Which orbitals need the T2′ condition

Example 1: hydrogen selenide with its Se–H2 and Se–H3 bonds stretched to 2.25 Å, in 6-31G*

Hydrogen selenide (H₂Se, SMILES [SeH2]), with its Se–H2 and Se–H3 bonds stretched from 1.44 to 2.25 Å. Its nuclei are fixed at these points, in Å:
Se 0 0 −0.087
H2 0 −1.61 1.485
H3 0 1.61 1.485
We keep 8 electrons in 22 localized RHF/6-31G* orbitals, and freeze 28 core electrons. Filled in Hartree–Fock: 1 = s(Se), 2 = px(Se), 3 = σ(Se–H2), 4 = σ(Se–H3). Empty: 5 = σ*(Se–H2), 6 = σ*(Se–H3). Outer (empty, and beyond the valence shells): 7–20 = s, px, py, pz, dxy, dyz, dz², dxz, dx²−y², dxy′, dyz′, dz²′, dxz′, dx²−y²′ on Se; 21 = s on H2; 22 = s on H3.

H is the Hamiltonian in these orbitals, defined by its integrals rounded to doubles, and E₀ is its lowest singlet energy, in this finite basis and not the continuum. Energies are in millihartree, measured from the Hartree–Fock energy, rounded to −2400.48896 hartree. Hartree–Fock means the solution that our iterations reach, which need not be the lowest. Bounds are proved, rounding errors included, and other numbers are only computed. The bounds are rounded outwards, and the windows between them come from the printed numbers, as do percentages. A solve can stop short of its optimum, usually by under 0.1 millihartree, so two solves of the same program can differ slightly.

A lower bound L comes from a semidefinite program that writes H − L as a sum of squares, plus terms that vanish at this electron number and spin. The P, Q and G conditions supply the squares O†O in which O is a sum of terms a_p a_q (P), of terms a†_p a†_q (Q), or of terms a†_p a_q and a constant (G). The T2′ condition supplies (C + u)†(C + u) + (C + v)(C + v)†, whose three-body parts cancel. Here C is a sum of cubic terms a†_p a_q a_r, and u and v are sums of single annihilators. We use the doublet part of T2′, in which C has spin ½ and is a sum of terms E_pq a_r, where E_pq = a†_p↑ a_q↑ + a†_p↓ a_q↓. The dual program minimizes the energy over one- and two-electron density matrices that give the vanishing terms a zero mean and no allowed square a negative one. No real state need have these relaxed density matrices. A square's mean is a quadratic form in its coefficients, so each condition says that this form's matrix has no negative eigenvalue. To write it, we normal-order the terms with respect to Hartree–Fock, and count distinct products of spin-orbital operators as orthonormal.

An upper bound comes from a trial state, for which we try two or more choices of orbitals and starting point, suggested by a rough solve with T2′, and keep the most promising. Apart from the bound, we compute the state's second-order perturbation correction, from a random sample of its terms if there are too many to sum.

A selected-CI trial state of about 500,000 determinants in natural orbitals gives E₀ ≤ −197.5, and second-order perturbation theory would lower its energy by 0.03. P, Q and G give E₀ ≥ −241.1, so the window between the bounds is 43.6 wide.

The whole T2′ matrix has rows for 22³ = 10648 index triples pqr. It gives E₀ ≥ −199.6, a window of 2.1. To see which orbitals it needs, we now allow only the triples with at least two indices in a set A, and let u and v range over all orbitals. Each round tries adding each group of orbitals to A, and keeps the change that gains most. Where two tries are the same up to symmetry, we may solve just one. We stop once we have 94% of the whole matrix's gain or 70% of its triples, or when only one group is left. A group's change in occupation is the sum of |occupation − Hartree–Fock occupation| over its orbitals.
group | orbitals | change in occupation in the trial state | in the relaxed density matrices of P, Q and G
s(Se) | 1 | 0.049 | 0.061
px(Se) | 2 | 0.042 | 0.151
σ(Se–H2) | 3, 5 | 0.442 | 0.511
σ(Se–H3) | 4, 6 | 0.442 | 0.511
outer s(Se) | 7 | 0.007 | 0.009
outer p(Se) | 8–10 | 0.024 | 0.032
outer d(Se) | 11–20 | 0.058 | 0.088
outer(H2) | 21 | 0.002 | 0.003
outer(H3) | 22 | 0.002 | 0.003

Before trying a change, we find the lowest and the fifth-lowest eigenvalue of the enlarged T2′ matrix at the present relaxed density matrices, in thousandths. A negative eigenvalue is a violation, and any above −0.05 is shown as 0. We also find the excess pair energy: how much lower the relaxed density matrices put the mean of H's double excitations ij → ab, from occupied to empty orbitals, than the trial state does. It counts the excitations whose four indices would contain an allowed triple for the first time. We leave it out where it is negligible for every change, and altogether if the relaxed one-electron density matrix, with either none or all of the triples, is far from the trial state's.

Round 1, with A empty.
change | new triples | lowest eigenvalue | fifth | excess pair energy
s(Se) | 64 | 0 | 0 | 9.1
px(Se) | 64 | −3.8 | 0 | 2.8
σ(Se–H2) | 248 | −22.1 | −7.8 | 6.4
σ(Se–H3) | 248 | −22.1 | −7.8 | 6.4
outer s(Se) | 64 | 0 | 0 | 0.4
outer p(Se) | 540 | 0 | 0 | 0.9
outer d(Se) | 4600 | −3.8 | −3.1 | 14.9
outer(H2) | 64 | 0 | 0 | 0.2
outer(H3) | 64 | 0 | 0 | 0.2
Gains (here and below, from the unrounded bounds), largest first: outer d(Se) 1.9, σ(Se–H2) 1.0, σ(Se–H3) 1.0, px(Se) 0.06, s(Se) 0.00, outer s(Se) 0.00, outer p(Se) 0.00, outer(H2) 0.00, outer(H3) 0.00.
We add outer d(Se), which allows 10³ + 3·10²·12 = 4600 triples and gives E₀ ≥ −239.2, a window of 41.7.

Round 2, with A = {11–20}.
change | new triples | lowest eigenvalue | fifth | excess pair energy
s(Se) | 724 | −6.9 | −2.9 | 11.1
px(Se) | 724 | −9.5 | −1.6 | 6.1
σ(Se–H2) | 1448 | −25.4 | −13.6 | 10.5
σ(Se–H3) | 1448 | −25.4 | −13.6 | 10.5
outer s(Se) | 724 | −0.8 | −0.6 | 0.8
outer p(Se) | 2160 | −2.7 | −0.8 | 2.8
outer(H2) | 724 | −0.3 | −0.1 | 0.2
outer(H3) | 724 | −0.3 | −0.1 | 0.2
Gains, largest first: σ(Se–H2) 8.5, σ(Se–H3) 8.5, s(Se) 5.8, px(Se) 3.5, outer p(Se) 1.6, outer s(Se) 0.34, outer(H2) 0.09, outer(H3) 0.09.
We add σ(Se–H2), which allows 12³ + 3·12²·10 = 6048 triples and gives E₀ ≥ −230.7, a window of 33.2.

Round 3, with A = {3, 5, 11–20}.
change | new triples | lowest eigenvalue | fifth | excess pair energy
s(Se) | 712 | −6.7 | −4.1 | 7.2
px(Se) | 712 | −9.5 | −2.1 | 3.8
σ(Se–H3) | 1400 | −18.0 | −11.9 | 6.7
outer s(Se) | 712 | −2.0 | −0.6 | 1.3
outer p(Se) | 2052 | −6.0 | −1.4 | 4.0
outer(H2) | 712 | −0.4 | −0.1 | 0.2
outer(H3) | 712 | −0.6 | −0.2 | 0.2
Gains, largest first: σ(Se–H3) 12.4, s(Se) 7.8, px(Se) 6.2, outer p(Se) 5.6, outer s(Se) 1.5, outer(H3) 0.51, outer(H2) 0.35.
We add σ(Se–H3), which allows 14³ + 3·14²·8 = 7448 triples and gives E₀ ≥ −218.3, a window of 20.8.

Round 4, with A = {3–6, 11–20}.
change | new triples | lowest eigenvalue | fifth | excess pair energy
s(Se) | 652 | −4.8 | −2.8 | 4.6
px(Se) | 652 | −8.3 | −2.8 | 2.4
outer s(Se) | 652 | −3.4 | −0.8 | 2.1
outer p(Se) | 1800 | −8.0 | −2.2 | 5.1
outer(H2) | 652 | −0.4 | −0.1 | 0.1
outer(H3) | 652 | −0.4 | −0.1 | 0.1
Gains, largest first: px(Se) 8.8, outer p(Se) 8.5, s(Se) 8.1, outer s(Se) 2.6, outer(H2) 0.36, outer(H3) 0.36.
We add px(Se), which allows 15³ + 3·15²·7 = 8100 triples and gives E₀ ≥ −209.5, a window of 12.0.

So 76% of the triples gain 31.6 of the possible 41.5, or 76%.

Example 2: hydrogen selenide, in 6-31G

The definitions and methods carry over from above, with every symbol now referring to this example.

Hydrogen selenide (H₂Se, SMILES [SeH2]). Its nuclei are fixed at these points, in Å:
Se 0 0 −0.056
H2 0 −1.028 0.949
H3 0 1.028 0.949
We keep 8 electrons in 17 localized RHF/6-31G orbitals, and freeze 28 core electrons. Filled in Hartree–Fock: 1 = sp(Se), 2 = px(Se), 3 = σ(Se–H2), 4 = σ(Se–H3). Empty: 5 = σ*(Se–H2), 6 = σ*(Se–H3). Outer (empty, and beyond the valence shells): 7–15 = s, px, py, pz, dxy, dyz, dz², dxz, dx²−y² on Se; 16 = s on H2; 17 = s on H3.

Energies are in millihartree, measured from the Hartree–Fock energy, rounded to −2400.61981 hartree.

A selected-CI trial state of about 100,000 determinants in natural orbitals gives E₀ ≤ −72.16, and second-order perturbation theory would lower its energy by less than 0.01. P, Q and G give E₀ ≥ −83.76, so the window between the bounds is 11.60 wide.

The whole T2′ matrix has rows for 17³ = 4913 index triples pqr. It gives E₀ ≥ −72.38, a window of 0.22. To see which orbitals it needs, we now allow only the triples with at least two indices in a set A, and let u and v range over all orbitals. Each round tries adding each group of orbitals to A, and also loosening the rule so that a triple needs one index fewer in A, and keeps the change that gains most per new triple.
group | orbitals | change in occupation in the trial state | in the relaxed density matrices of P, Q and G
sp(Se) | 1 | 0.020 | 0.026
px(Se) | 2 | 0.015 | 0.027
σ(Se–H2) | 3, 5 | 0.066 | 0.072
σ(Se–H3) | 4, 6 | 0.066 | 0.072
outer s(Se) | 7 | 0.007 | 0.010
outer p(Se) | 8–10 | 0.020 | 0.029
outer d(Se) | 11–15 | 0.001 | 0.002
outer(H2) | 16 | 0.002 | 0.003
outer(H3) | 17 | 0.002 | 0.003

We start with σ(Se–H2), where the trial state changes the occupations most. That allows 2³ + 3·2²·15 = 188 triples and gives E₀ ≥ −83.39, a window of 11.23.

Round 1, with A = {3, 5}.
change | new triples | lowest eigenvalue | fifth | excess pair energy
sp(Se) | 217 | −3.2 | −1.7 | 3.1
px(Se) | 217 | −2.8 | −1.1 | 1.7
σ(Se–H3) | 500 | −4.7 | −3.4 | 3.9
outer s(Se) | 217 | −1.0 | −0.6 | 0.8
outer p(Se) | 837 | −2.6 | −1.6 | 2.2
outer d(Se) | 1625 | −0.3 | −0.2 | 1.0
outer(H2) | 217 | −0.7 | −0.4 | 0.1
outer(H3) | 217 | −0.2 | −0.1 | 0.2
looser rule | 1350 | −6.0 | −4.0 | 2.5
Gains (here and below, from the unrounded bounds), largest first: looser rule 3.8, σ(Se–H3) 2.1, outer p(Se) 1.3, sp(Se) 0.85, px(Se) 0.58, outer d(Se) 0.28, outer(H2) 0.26, outer s(Se) 0.24, outer(H3) 0.05.
We add σ(Se–H3), which allows 4³ + 3·4²·13 = 688 triples and gives E₀ ≥ −81.29, a window of 9.13.

Round 2, with A = {3–6}.
change | new triples | lowest eigenvalue | fifth | excess pair energy
sp(Se) | 337 | −2.1 | −1.4 | 2.4
px(Se) | 337 | −2.4 | −1.2 | 1.8
outer s(Se) | 337 | −1.5 | −0.7 | 0.8
outer p(Se) | 1125 | −3.6 | −1.7 | 1.9
outer d(Se) | 1985 | −0.4 | −0.3 | 1.0
outer(H2) | 337 | −0.8 | −0.4 | 0.1
outer(H3) | 337 | −0.8 | −0.4 | 0.1
looser rule | 2028 | −4.3 | −2.9 | 1.9
Gains, largest first: looser rule 6.1, outer p(Se) 3.6, px(Se) 2.1, sp(Se) 2.0, outer d(Se) 1.1, outer s(Se) 0.89, outer(H2) 0.57, outer(H3) 0.57.
We add px(Se), which allows 5³ + 3·5²·12 = 1025 triples and gives E₀ ≥ −79.15, a window of 6.99.

Round 3, with A = {2–6}.
change | new triples | lowest eigenvalue | fifth | excess pair energy
sp(Se) | 379 | −2.5 | −1.3 | 2.3
outer s(Se) | 379 | −1.9 | −0.6 | 0.5
outer p(Se) | 1215 | −3.0 | −1.3 | 1.2
outer d(Se) | 2075 | −0.5 | −0.2 | 0.7
outer(H2) | 379 | −0.9 | −0.3 | 0.1
outer(H3) | 379 | −0.9 | −0.3 | 0.1
looser rule | 2160 | −3.5 | −2.2 | 1.3
Gains, largest first: looser rule 5.6, sp(Se) 4.2, outer p(Se) 3.4, outer s(Se) 1.3, outer d(Se) 1.3, outer(H2) 0.68, outer(H3) 0.68.
We add sp(Se), which allows 6³ + 3·6²·11 = 1404 triples and gives E₀ ≥ −74.94, a window of 2.78.

Round 4, with A = {1–6}.
change | new triples | lowest eigenvalue | fifth
outer s(Se) | 409 | −1.2 | −0.5
outer p(Se) | 1269 | −1.8 | −0.7
outer d(Se) | 2105 | −0.2 | −0.1
outer(H2) | 409 | −0.8 | −0.2
outer(H3) | 409 | −0.8 | −0.2
looser rule | 2178 | −2.0 | −1.0
Gains, largest first: looser rule 2.5, outer p(Se) 1.8, outer s(Se) 0.97, outer d(Se) 0.74, outer(H2) 0.46, outer(H3) 0.46.
We add outer s(Se), which allows 7³ + 3·7²·10 = 1813 triples and gives E₀ ≥ −73.97, a window of 1.81.

Round 5, with A = {1–7}.
change | new triples | lowest eigenvalue | fifth
outer p(Se) | 1287 | −0.6 | −0.3
outer d(Se) | 2075 | −0.2 | −0.1
outer(H2) | 427 | −0.6 | −0.1
outer(H3) | 427 | −0.6 | −0.1
looser rule | 2100 | −1.0 | −0.6
Gains, largest first: looser rule 1.6, outer p(Se) 1.1, outer d(Se) 0.66, outer(H2) 0.38, outer(H3) 0.38.
We add outer(H2), which allows 8³ + 3·8²·9 = 2240 triples and gives E₀ ≥ −73.59, a window of 1.43.

Round 6, with A = {1–7, 16}.
change | new triples | lowest eigenvalue | fifth
outer p(Se) | 1269 | −0.6 | −0.2
outer d(Se) | 1985 | −0.2 | −0.1
outer(H3) | 433 | −0.6 | −0.1
looser rule | 1944 | −0.9 | −0.3
Gains, largest first: looser rule 1.2, outer p(Se) 0.97, outer d(Se) 0.61, outer(H3) 0.37.
We add outer(H3), which allows 9³ + 3·9²·8 = 2673 triples and gives E₀ ≥ −73.22, a window of 1.06.

Round 7, with A = {1–7, 16, 17}.
change | new triples | lowest eigenvalue | fifth
outer p(Se) | 1215 | −0.5 | −0.1
outer d(Se) | 1835 | −0.2 | −0.1
looser rule | 1728 | −0.5 | −0.1
Gains, largest first: looser rule 0.83, outer p(Se) 0.78, outer d(Se) 0.56.
We add outer p(Se), which allows 12³ + 3·12²·5 = 3888 triples and gives E₀ ≥ −72.44, a window of 0.28.

So 79% of the triples gain 11.32 of the possible 11.38, or 99%.

Example 3: selenoformaldehyde with the three bonds at C each 16° out of plane, in 6-31G

The definitions and methods carry over from above, with every symbol now referring to this example.

Selenoformaldehyde (CH₂Se, SMILES C=[Se]), with the three bonds at C each 16° out of plane. Its nuclei are fixed at these points, in Å:
C 1.36 0.265 0
Se −0.351 −0.042 0
H3 1.878 −0.087 −0.882
H4 1.878 −0.087 0.882
We keep 12 electrons in 25 localized RHF/6-31G orbitals, and freeze 30 core electrons. Filled in Hartree–Fock: 1 = σ(C–Se), 2 = π(C–Se), 3 = σ(C–H3), 4 = σ(C–H4), 5 = s(Se), 6 = pz(Se). Empty: 7 = σ*(C–Se), 8 = π*(C–Se), 9 = σ*(C–H3), 10 = σ*(C–H4). Outer (empty, and beyond the valence shells): 11–14 = s, px, py, pz on C; 15–23 = s, px, py, pz, dxy, dyz, dz², dxz, dx²−y² on Se; 24 = s on H3; 25 = s on H4.

Energies are in millihartree, measured from the Hartree–Fock energy, rounded to −2438.42177 hartree.

A selected-CI trial state of about 1 million determinants in natural orbitals gives E₀ ≤ −179.8, and second-order perturbation theory would lower its energy by 0.44. P, Q and G give E₀ ≥ −227.5, so the window between the bounds is 47.7 wide.

The whole T2′ matrix has rows for 25³ = 15625 index triples pqr. It gives E₀ ≥ −181.7, a window of 1.9. To see which orbitals it needs, we now allow only the triples with at least two indices in a set A, and let u and v range over all orbitals. Each round tries adding each group of orbitals to A, and keeps the change that gains most.
group | orbitals | change in occupation in the trial state | in the relaxed density matrices of P, Q and G
σ(C–Se) | 1, 7 | 0.072 | 0.091
π(C–Se) | 2, 8 | 0.295 | 0.352
σ(C–H3) | 3, 9 | 0.055 | 0.078
σ(C–H4) | 4, 10 | 0.055 | 0.078
s(Se) | 5 | 0.019 | 0.028
pz(Se) | 6 | 0.017 | 0.060
outer s(C) | 11 | 0.003 | 0.004
outer p(C) | 12–14 | 0.015 | 0.022
outer s(Se) | 15 | 0.007 | 0.014
outer p(Se) | 16–18 | 0.019 | 0.032
outer d(Se) | 19–23 | 0.002 | 0.002
outer(H3) | 24 | 0.003 | 0.004
outer(H4) | 25 | 0.003 | 0.004

We start with π(C–Se), where the trial state changes the occupations most. That allows 2³ + 3·2²·23 = 284 triples and gives E₀ ≥ −227.5, a window of 47.7.

Round 1, with A = {2, 8}.
change | new triples | lowest eigenvalue | fifth | excess pair energy
σ(C–Se) | 788 | −8.1 | −6.0 | 12.0
σ(C–H3) | 788 | −8.9 | −6.4 | 9.8
σ(C–H4) | 788 | −8.9 | −6.4 | 9.8
s(Se) | 337 | −3.4 | −2.4 | 4.7
pz(Se) | 337 | −4.7 | −1.4 | 2.1
outer s(C) | 337 | −0.9 | −0.2 | 0.9
outer p(C) | 1341 | −3.2 | −2.1 | 4.6
outer s(Se) | 337 | −1.5 | −0.6 | 1.2
outer p(Se) | 1341 | −4.7 | −1.7 | 3.8
outer d(Se) | 2705 | −0.4 | 0 | 1.0
outer(H3) | 337 | −0.6 | −0.2 | 0.5
outer(H4) | 337 | −0.6 | −0.2 | 0.5
Gains (here and below, from the unrounded bounds), largest first: σ(C–H3) 3.6, σ(C–H4) 3.6, σ(C–Se) 3.0, outer p(Se) 0.97, outer p(C) 0.84, s(Se) 0.52, pz(Se) 0.23, outer s(Se) 0.09, outer s(C) 0.05, outer(H3) 0.04, outer(H4) 0.04, outer d(Se) 0.02.
We add σ(C–H3), which allows 4³ + 3·4²·21 = 1072 triples and gives E₀ ≥ −223.9, a window of 44.1.

Round 2, with A = {2, 3, 8, 9}.
change | new triples | lowest eigenvalue | fifth | excess pair energy
σ(C–Se) | 1196 | −12.0 | −6.6 | 11.9
σ(C–H4) | 1196 | −12.1 | −7.8 | 9.6
s(Se) | 553 | −3.8 | −2.7 | 4.8
pz(Se) | 553 | −5.0 | −2.7 | 2.9
outer s(C) | 553 | −1.0 | −0.7 | 0.9
outer p(C) | 1917 | −3.8 | −2.6 | 4.2
outer s(Se) | 553 | −1.9 | −1.1 | 1.3
outer p(Se) | 1917 | −5.4 | −2.1 | 4.0
outer d(Se) | 3545 | −0.4 | −0.2 | 1.0
outer(H3) | 553 | −1.1 | −0.7 | 0.2
outer(H4) | 553 | −0.9 | −0.6 | 0.6
Gains, largest first: σ(C–H4) 9.8, σ(C–Se) 8.9, outer p(C) 3.9, outer p(Se) 2.5, s(Se) 1.8, pz(Se) 1.6, outer s(C) 0.70, outer(H3) 0.68, outer s(Se) 0.63, outer(H4) 0.43, outer d(Se) 0.42.
We add σ(C–H4), which allows 6³ + 3·6²·19 = 2268 triples and gives E₀ ≥ −214.2, a window of 34.4.

Round 3, with A = {2–4, 8–10}.
change | new triples | lowest eigenvalue | fifth | excess pair energy
σ(C–Se) | 1508 | −8.1 | −5.5 | 9.7
s(Se) | 721 | −3.7 | −2.5 | 4.8
pz(Se) | 721 | −4.4 | −2.2 | 3.4
outer s(C) | 721 | −1.1 | −0.6 | 0.7
outer p(C) | 2349 | −3.2 | −2.1 | 3.0
outer s(Se) | 721 | −1.9 | −1.1 | 1.3
outer p(Se) | 2349 | −5.5 | −2.2 | 4.0
outer d(Se) | 4145 | −0.4 | −0.3 | 1.1
outer(H3) | 721 | −1.1 | −0.5 | 0.2
outer(H4) | 721 | −1.1 | −0.5 | 0.2
Gains, largest first: σ(C–Se) 11.7, outer p(C) 5.3, outer p(Se) 3.8, pz(Se) 2.9, s(Se) 2.7, outer s(C) 1.3, outer s(Se) 1.2, outer(H3) 0.93, outer(H4) 0.93, outer d(Se) 0.82.
We add σ(C–Se), which allows 8³ + 3·8²·17 = 3776 triples and gives E₀ ≥ −202.4, a window of 22.6.

Round 4, with A = {1–4, 7–10}.
change | new triples | lowest eigenvalue | fifth | excess pair energy
s(Se) | 841 | −3.5 | −2.5 | 5.1
pz(Se) | 841 | −4.2 | −2.5 | 3.6
outer s(C) | 841 | −0.9 | −0.5 | 0.3
outer p(C) | 2637 | −2.4 | −1.6 | 1.9
outer s(Se) | 841 | −2.8 | −1.2 | 1.8
outer p(Se) | 2637 | −6.3 | −2.8 | 3.6
outer d(Se) | 4505 | −0.6 | −0.3 | 1.2
outer(H3) | 841 | −1.1 | −0.4 | 0.2
outer(H4) | 841 | −1.1 | −0.4 | 0.2
Gains, largest first: outer p(Se) 6.3, pz(Se) 5.8, s(Se) 4.8, outer p(C) 4.6, outer s(Se) 2.3, outer d(Se) 1.5, outer s(C) 1.4, outer(H3) 1.0, outer(H4) 1.0.
We add outer p(Se), which allows 11³ + 3·11²·14 = 6413 triples and gives E₀ ≥ −196.1, a window of 16.3.

Round 5, with A = {1–4, 7–10, 16–18}.
change | new triples | lowest eigenvalue | fifth | excess pair energy
s(Se) | 931 | −3.4 | −1.8 | 3.4
pz(Se) | 931 | −3.0 | −1.7 | 2.9
outer s(C) | 931 | −0.9 | −0.5 | 0.4
outer p(C) | 2799 | −2.5 | −1.3 | 1.9
outer s(Se) | 931 | −2.2 | −0.9 | 1.5
outer d(Se) | 4595 | −0.6 | −0.3 | 1.6
outer(H3) | 931 | −1.1 | −0.3 | 0.2
outer(H4) | 931 | −1.1 | −0.3 | 0.2
Gains, largest first: pz(Se) 5.2, outer p(C) 4.7, s(Se) 4.4, outer s(Se) 2.5, outer d(Se) 1.8, outer s(C) 1.5, outer(H3) 1.0, outer(H4) 1.0.
We add pz(Se), which allows 12³ + 3·12²·13 = 7344 triples and gives E₀ ≥ −190.9, a window of 11.1.

Round 6, with A = {1–4, 6–10, 16–18}.
change | new triples | lowest eigenvalue | fifth | excess pair energy
s(Se) | 937 | −2.7 | −1.1 | 2.1
outer s(C) | 937 | −0.8 | −0.4 | 0.2
outer p(C) | 2781 | −1.9 | −0.9 | 0.8
outer s(Se) | 937 | −1.4 | −0.7 | 0.6
outer d(Se) | 4505 | −0.4 | −0.2 | 0.8
outer(H3) | 937 | −1.0 | −0.2 | 0.0
outer(H4) | 937 | −1.0 | −0.2 | 0.0
Gains, largest first: s(Se) 5.3, outer p(C) 3.5, outer s(Se) 1.9, outer d(Se) 1.5, outer s(C) 1.3, outer(H3) 0.84, outer(H4) 0.84.
We add s(Se), which allows 13³ + 3·13²·12 = 8281 triples and gives E₀ ≥ −185.6, a window of 5.8.

Round 7, with A = {1–10, 16–18}.
change | new triples | lowest eigenvalue | fifth
outer s(C) | 931 | −0.7 | −0.2
outer p(C) | 2727 | −1.1 | −0.5
outer s(Se) | 931 | −0.6 | −0.3
outer d(Se) | 4355 | −0.2 | −0.1
outer(H3) | 931 | −0.9 | −0.2
outer(H4) | 931 | −0.9 | −0.2
Gains, largest first: outer p(C) 2.0, outer s(C) 0.88, outer s(Se) 0.87, outer(H3) 0.72, outer(H4) 0.72, outer d(Se) 0.58.
We add outer p(C), which allows 16³ + 3·16²·9 = 11008 triples and gives E₀ ≥ −183.6, a window of 3.8.

So 70% of the triples gain 43.9 of the possible 45.8, or 96%.